Beyond T2 with three-electron density matrices: BePH with P–H at 2.1 Å, (6e, 7o)

The model geometry is Cs, with these bond lengths in Å: Be–P 1.90; P–H 1.46. Angle: H–P–Be 77°. From there P–H is set to 2.1 Å, the pieces moving rigidly. H is the Coulomb Hamiltonian of 6 electrons in the 7 natural orbitals of a ¹A′ CASSCF/def2-SVP solution, with 7 inner orbitals (6 a′, 1 a″) kept full. This finite model is defined by its integrals in double precision, and its lower bounds say nothing about the continuum.

Orbitals (Cs labels; main atomic weights):
1 (a″): π(Be–P); P 3p 81%, Be 2p 19%
2 (a′): σ(Be–P); P 3p 59%, Be 2s 28%
3 (a′): σ(P–H); H 1s 50%, P 3p 44%
4 (a′): σ*(P–H); H 1s 48%, P 3p 47%
5 (a″): π*(Be–P); Be 2p 77%, P 3p 19%
6 (a′): σ*(Be–P); Be 2s 53%, P 3p 35%
7 (a′): Be 2p

The determinant Φ with occupations |2220000⟩ lies at −355.6490 hartree. E is H's lowest singlet eigenvalue, in millihartree (mEh) from there, and −E will be called the correlation energy. How much of the gap that the two-electron conditions leave do the four three-electron conditions close, and which of them matter?

Energy bounds are rounded outwards (lower ones down, upper ones up). The gaps and percentages that follow come from the printed numbers, except the last sentence's shares, which are rounded to add up to 100%.

⟨H⟩ is linear in the one- and two-electron density matrices (the moments), so its minimum under conditions that every state obeys is a lower bound, here certified in interval arithmetic. The minimizing moments are called the optimum. With annihilators a, occupations n = a†a and their total N, ⟨B†B⟩ ≥ 0 for any linear combination B of monomials aa (D), a†a† (Q) or a†a (G). For aaa (T1) or a†aa (T2), the three-electron terms cancel in ⟨B†B + BB†⟩ ≥ 0. The moments are spin-invariant, and obey the sum rules ⟨X(N − 6)⟩ = ⟨XS_z⟩ = 0 for X = 1 or a†a.

Full CI (260 ¹A′ functions) gives a state Ψ with the leading weights |2220000⟩ 0.861, |2202000⟩ 0.053, |1120110⟩ 0.021, |0220200⟩ 0.013, |2020020⟩ 0.013, |2110011⟩ 0.0050. Ψ proves E ≤ −98.9943 and is numerically exact, so a lower bound's gap to that is its own slack. With two-electron moments alone:
conditions | E ≥ | gap | gap over −E | seconds
DQG | −110.57 | 11.5757 | 12% | 0.09
DQG+T1 | −103.70 | 4.7057 | 4.8% | 0.2
DQG+T1+T2 | −99.754 | 0.7597 | 0.77% | 1.6

T1 and T2 each ask only that a sum of two squares be positive. With three-electron moments as further unknowns, each square can be held positive alone: ⟨B†B⟩ ≥ 0 for B of type aaa (D3) and a†a†a† (Q3), which add up to T1, and a†aa (E3) and a†a†a (F3), which add up to T2. The sum rules, now also with X = a†a†aa, tie the 20 electron triples to the 15 pairs. The unknowns grow from 365 to 3,903, and the new conditions are matrices of these sizes, by spatial symmetry.
operators | a′ | a″
D3, Q3, spin 1/2 | 60 | 52
D3, Q3, spin 3/2 | 15 | 20
E3, F3, spin 1/2 | 185 | 158
E3, F3, spin 3/2 | 75 | 72

Each line below adds some of them to DQG+T1+T2. An eigenvalue is the least value of a condition's mean square over B with coefficients of norm 1, and the last column has those below −10⁻⁵ of the conditions left out, at the optimum found. That optimum is uncertified. Its three-electron moments do not enter ⟨H⟩ and need not be unique, so one violated inequality can sometimes be mended at no cost, even where the whole condition cannot.
added | E ≥ | gap over −E | share of the DQG+T1+T2 gap closed | seconds | eigenvalues
D3 and Q3 | −99.754 | 0.77% | 0% | 35 | E3 −0.0074, F3 −0.0070
E3 | −99.1283 | 0.14% | 82% | 35 | D3 −0.00005, Q3 −0.00054, F3 −0.0012
F3 | −99.357 | 0.37% | 52% | 34 | D3 −0.0021, E3 −0.0029
E3 and F3 | −99.0555 | 0.062% | 92% | 43 | D3 −0.00004
all four | −99.0511 | 0.057% | 93% | 48 | –

With D3 and Q3, the optimum violates E3, for example on orbitals 1 [π(Be–P)], 4 [σ*(P–H)] and 5 [π*(Be–P)]. Take B₁ = a†₅↓a₄↑a₁↑ and B₂ = a†₁↓a₅↑a₄↑.
rounded mean of | Ψ | optimum
B₁†B₁ = n₁↑n₄↑(1−n₅↓) = n₁↑n₄↑ − n₁↑n₄↑n₅↓ | 0.0585 | 0.0587
B₂†B₂ = (1−n₁↓)n₄↑n₅↑ | 0.0013 | 0.0009
B₁†B₂ = n₄↑a†₁↑a†₁↓a₅↓a₅↑ | −0.0079 | −0.0086
In the last column the cross term's size exceeds the Cauchy–Schwarz limit √(0.0587×0.0009) = 0.0073. For B = B₁ + 6B₂, ⟨B†B⟩ = 0.0587 + 36×0.0009 − 12×0.0086 = −0.0121, against 0.0105 in Ψ. T2 lets this pass, because the optimum's ⟨BB†⟩ is about 31, which makes up for it. Imposing this 2×2 block alone gains next to nothing.

With F3, the optimum violates E3, for example on orbitals 1 [π(Be–P)], 2 [σ(Be–P)], 4 [σ*(P–H)], 5 [π*(Be–P)], 6 [σ*(Be–P)] and 7 [Be 2p]. Take B₁ = a†₄↓a₂↑a₁↑, B₂ = a†₄↓a₆↑a₅↑, B₃ = a†₅↓a₇↑a₄↑ and B₄ = a†₅↓a₇↑a₆↑.
rounded mean of | Ψ | optimum
B₁†B₁ = n₁↑n₂↑(1−n₄↓) = n₁↑n₂↑ − n₁↑n₂↑n₄↓ | 0.87156 | 0.86986
B₂†B₂ = (1−n₄↓)n₅↑n₆↑ | 0.00371 | 0.00383
B₃†B₃ = n₄↑(1−n₅↓)n₇↑ | 0.00097 | 0.00105
B₄†B₄ = (1−n₅↓)n₆↑n₇↑ | 0.00093 | 0.00102
B₁†B₂ = (1−n₄↓)a†₁↑a†₂↑a₆↑a₅↑ | −0.04491 | −0.04516
B₁†B₃ = a†₁↑a†₂↑a₄↓a†₅↓a₇↑a₄↑ = a†₁↑a†₂↑a†₅↓a₇↑a₄↓a₄↑ | −0.00002 | 0.00010
B₁†B₄ = a†₁↑a†₂↑a₄↓a†₅↓a₇↑a₆↑ = −a†₁↑a†₂↑a†₅↓a₇↑a₆↑a₄↓ | −0.00008 | −0.00025
B₂†B₃ = a†₅↑a†₆↑a₄↓a†₅↓a₇↑a₄↑ = −a†₅↑a†₅↓a†₆↑a₇↑a₄↓a₄↑ | −0.00001 | 0.00100
B₂†B₄ = −n₆↑a†₅↑a†₅↓a₇↑a₄↓ | 0.00003 | 0.00052
B₃†B₄ = (1−n₅↓)n₇↑a†₄↑a₆↑ | −0.00067 | −0.00061
For B = B₁ + 14B₂ − 17B₃ − 14B₄, the last column gives ⟨B†B⟩ = 0.86986 + 196×0.00383 + 289×0.00105 + 196×0.00102 − 28×0.04516 − 34×0.00010 + 28×0.00025 − 476×0.00100 − 392×0.00052 − 476×0.00061 = −0.10717, against 0.48085 in Ψ. T2 lets this pass, because the optimum's ⟨BB†⟩ is about 26, which makes up for it. Imposing this 4×4 block alone gains next to nothing.

The optima can be compared with Ψ. In this selection, n with no arrow counts both spins, and S is an orbital's spin.
rounded mean of | Ψ | all four | DQG+T1+T2 | DQG
n₁ | 1.932 | 1.932 | 1.929 | 1.891
n₂ | 1.914 | 1.914 | 1.911 | 1.903
n₃ | 1.861 | 1.860 | 1.859 | 1.857
n₄ | 0.127 | 0.127 | 0.128 | 0.135
n₅ | 0.073 | 0.073 | 0.075 | 0.088
n₆ | 0.069 | 0.069 | 0.072 | 0.087
n₇ | 0.024 | 0.025 | 0.026 | 0.038
a†₄↑a†₄↓a₃↓a₃↑ | −0.229 | −0.229 | −0.229 | −0.237
a†₅↑a†₅↓a₁↓a₁↑ | −0.119 | −0.119 | −0.121 | −0.135
a†₆↑a†₆↓a₂↓a₂↑ | −0.117 | −0.117 | −0.118 | −0.131
S₁·S₅ | −0.018 | −0.018 | −0.017 | −0.016
S₂·S₆ | −0.017 | −0.017 | −0.017 | −0.016

So −99.0511 ≤ E ≤ −98.9943. The three-electron conditions divide the gap by about 0.7597/0.0568 = 13, for 30 times the run time. What is left is the sum of the certificate's squares in Ψ. In the one found, before rounding, E3 holds 64%, F3 holds 29% and D3 holds 7%.